Casimir inequalities for the spin-½ Heisenberg chain with pendant triangles

Each cell n ∈ ℤ has spins aₙ, bₙ and cₙ of length ½ (ħ = 1), and

H = Σₙ [4 aₙ·aₙ₊₁ + 2 (aₙ·bₙ + aₙ·cₙ) + 3 bₙ·cₙ].

Bound the ground-state energy per cell, e, in exact rationals by adding angular momenta.

Bounds are rounded outwards (lower ones down, upper ones up). The gap and percentages come from the printed bounds.

Averaged over n, let x = ⟨aₙ·aₙ₊₁⟩, y = ⟨aₙ·bₙ + aₙ·cₙ⟩/2 and z = ⟨bₙ·cₙ⟩, so that e = 4x + 4y + 3z. A block here is two groups of spins, with one coupling inside each and one between them. The pairs in a group of total length A add up to [A(A + 1) − Σs(s + 1)]/2, and groups of lengths A ≥ B have a scalar product in [−B(A + 1), AB]. A block's lowest level, averaged over its images under the lattice's symmetries, is a linear inequality on the means, and a linear program combines these.

Single bonds give x ≥ −3/4, y ≥ −3/4 and z ≥ −3/4, so e ≥ −3 − 3 − 9/4 = −33/4 = −8.25.

Blocks of three spins:
- a₂·(a₁ + a₃) ≥ −½×(1 + 1), so x ≥ −1/2 (the last optimum had −3/4).
- (a₁ + b₁ + c₁)² ≥ 3/4 (spin ½ or more) puts its three pairs' sum at or above (3/4 − 3×3/4)/2, so 2y + z ≥ −3/4 (was −9/4).
Then e = 4x + 2(2y + z) + z ≥ −2 − 3/2 − 3/4 = −17/4 = −4.25. An optimal point is x = −1/2, y = 0, z = −3/4. Such blocks of four, five or six gain nothing in x, y and z alone.

All two-group blocks of up to six among seven consecutive spins (ordered a₁, b₁, c₁, a₂, …), with 10 unknowns, stay at −17/4.

From above, take products of blocks in which two groups at full length are coupled to their least total spin. The projection theorem gives the moments, and a bond between blocks has their product. Periods of 1, 2 and 3 cells were searched.
- Single spins, repeated every two cells: point a₁, c₁, b₂ up and b₁, a₂, c₂ down. Then x = −1/4, y = (−2×1/4 + 2×1/4)/4 = 0 and z = −1/4, so e ≤ −7/4 = −1.75.
- Pairs, repeated every two cells: couple a₁ with a₂ to a singlet, so that ⟨a₁·a₂⟩ = −3/4; likewise b₁ with c₁; likewise b₂ with c₂. Then x = (−3/4 + 0)/2 = −3/8, y = 0 and z = −3/4, so e ≤ −15/4 = −3.75.
- Up to five spins: nothing lower was found.

Numerically, locally translation-invariant density matrices on 11 spins certify e ≥ −4.25001 (0.6 s for the best cluster tried), and a matrix-product state of bond dimension 32 certifies e ≤ −4.022 (2 s). The gap between the rational bounds −17/4 and −15/4 is 0.500, about 12% of |e| ≈ 4.022.

The matrix-product state has x = −0.443, y = 0.000 and z = −0.750 (uncertified). Its excess over −17/4, which includes its own error, is the sum of each inequality's slack times its multiplier:

inequality | slack | multiplier | product
x ≥ −1/2 | 0.057 | 4 | 0.228
2y + z ≥ −3/4 | 0.000 | 2 | 0.000
z ≥ −3/4 | 0.000 | 1 | 0.000

These products, from the rounded means, add up to 0.228.

With coupling J on the z bonds, e = 4x + 4y + Jz. Other blocks then matter too:
- a₂·(a₁ + b₂ + c₂ + a₃) ≥ −½×(2 + 1), so x + y ≥ −3/4.
- a₂·(a₁ + b₂ + a₃) ≥ −½×(3/2 + 1), so 2x + y ≥ −5/4.

J | optimal x, y, z | e ≥
0 to 2 | −1/2, −1/4, −1/4 | −3 − (1/4)J
2 to 16 | −1/2, 0, −3/4 | −2 − (3/4)J